Closed-walk bounds for the Γ-matrix Kitaev model on the staggered dimer square lattice, K = (3, 2, 1)

Spins 3/2, each with five anticommuting Hermitian matrices Γ that square to 1, sit on the infinite staggered dimer square lattice. Its 2D cell has two sites (A1, A2), and A2(−1,1) is A2 shifted by (−1,1) cells. Each cell's four bonds form three symmetry classes:
class 1, K₁ = 3: A1–A2 (making dimers)
class 2, K₂ = 2: A1–A2(−1,1) (making dimers)
class 3, K₃ = 1: A1–A2(−1,0), A1–A2(0,1) (making chains)
A site uses a different Γ for each of its bonds in H = Σ K ΓᵢΓⱼ. Bound the ground-state energy per site, e, without assuming a flux sector.

Bounds are rounded outwards (lower ones down, upper ones up), and any percentage after “over” down. Gaps come from the printed bounds.

Kitaev's mapping turns H into free Majorana fermions with conserved bond signs uᵢⱼ = −uⱼᵢ = ±1. For the best signs, e = −⟨|ε|⟩/2, averaged over the eigenvalues ε of Mᵢⱼ = iKuᵢⱼ. Row sums show |ε| ≤ 7. The moments μₙ = ⟨εⁿ⟩ count closed walks, and odd loops cancel against their reverses. Let w₁, w₂, w₃, w₄ be the mean product of iu around these loops, from −1 (π flux) to 1:
w₁: A1–A2–A1(1,0)–A2(0,1), two squares a cell
w₂: A1–A2–A1(1,−1)–A2(1,0)–A1(1,0)–A2(0,1), two hexagons a cell
w₃: A1–A2–A1(1,0)–A2(1,1)–A1(1,1)–A2(0,1), one hexagon a cell
w₄: A1–A2(0,1)–A1(1,1)–A2(0,2)–A1(0,1)–A2(−1,1), one hexagon a cell
With ΣK² = 15 at A1,
  μ₂ = 15
  μ₄ = 351 + 48w₁
  μ₆ = 9555 + 3240w₁ + 432w₂ + 54w₃ + 24w₄
  μ₈ = 281247 + 159840w₁ + 36288w₂ + 5184w₃ + 2784w₄ + 8928v
where −1 ≤ v ≤ 1 averages the 18 further loops a cell that 8 steps can trace.

Cauchy–Schwarz gives e ≥ −√μ₂/2 ≥ −1.9365. An even polynomial that touches t = |ε| from above at 3 and 5 uses more:
  17775 + 3811t² − 83t⁴ + t⁶ − 15360t = (t − 3)²(t − 5)²(79 + 16t + t²) ≥ 0.
Averaging gives 15360⟨|ε|⟩ ≤ 55362 − 744w₁ + 432w₂ + 54w₃ + 24w₄, which is at most 56616, at w₁ = −1, w₂ = 1, w₃ = 1 and w₄ = 1. So e ≥ −2359/1280 > −1.8430.

For a trial sector, take u = 1 along each bond as listed, but −1 on A1–A2(0,1), repeated in every cell. Then w₁ = −1, w₂ = 1, w₃ = 1 and w₄ = 1, and this sector has μ₄ = 303 and μ₆ = 6825. Hölder's inequality gives e ≤ −√(μ₂³/μ₄)/2 ≤ −1.6687, and polynomials under |ε| of degree 8, 12 and 60 give −1.7740, −1.7973 and −1.8163. An uncertified band sum is −1.8167.

Any even polynomial above |ε| on [0, 7] bounds e from below once every loop is given its worst flux. A linear program picks one of each degree, and Sturm's theorem checks it. The last two columns describe the uncertified optimum, and like the gap they use the loop relations.
degree | loop types | e ≥ | with loop relations | relative gap to −1.8163 | touches at t | w₁, w₂, w₃, w₄
2 | 0 | −1.9365 | −1.9365 | 6.6% | 3.9 | –
4 | 1 | −1.8909 | −1.8909 | 4.1% | 3.6, 7.0 | −1
6 | 4 | −1.8382 | −1.8382 | 1.2% | 2.4, 4.8 | −1, 1, 1, 1
8 | 10 | −1.8382 | −1.8338 | 0.96% | 2.3, 4.7, 7.0 | −1, 1, 1, 1
10 | 41 | −1.8379 | −1.8253 | 0.50% | 1.9, 4.1, 5.3 | −0.97, 1, 1, 1
12 | 155 | −1.8379 | −1.8231 | 0.37% | 1.6, 3.7, 5.0, 7.0 | −1, 1, 1, 1
The 14464 loop relations at degree 12 are among the linear inequalities that follow when two loops' signs fix that of a third.

The best lower bound is the table's entry for degree 12 with loop relations, from a separate polynomial that isn't printed. So −1.8231 ≤ e ≤ −1.8163. At degree 12 with the loop relations, w₁ ≥ −0.79 would force e ≥ −1.8162, so over 89% of those squares have π flux; and w₂ ≤ 0.76 would force e ≥ −1.8161, so over 88% of those hexagons have zero flux; and w₃ ≤ 0.6 would force e ≥ −1.8162, so over 80% of those hexagons have zero flux. Only w₁, w₂ and w₃ were tested in this way.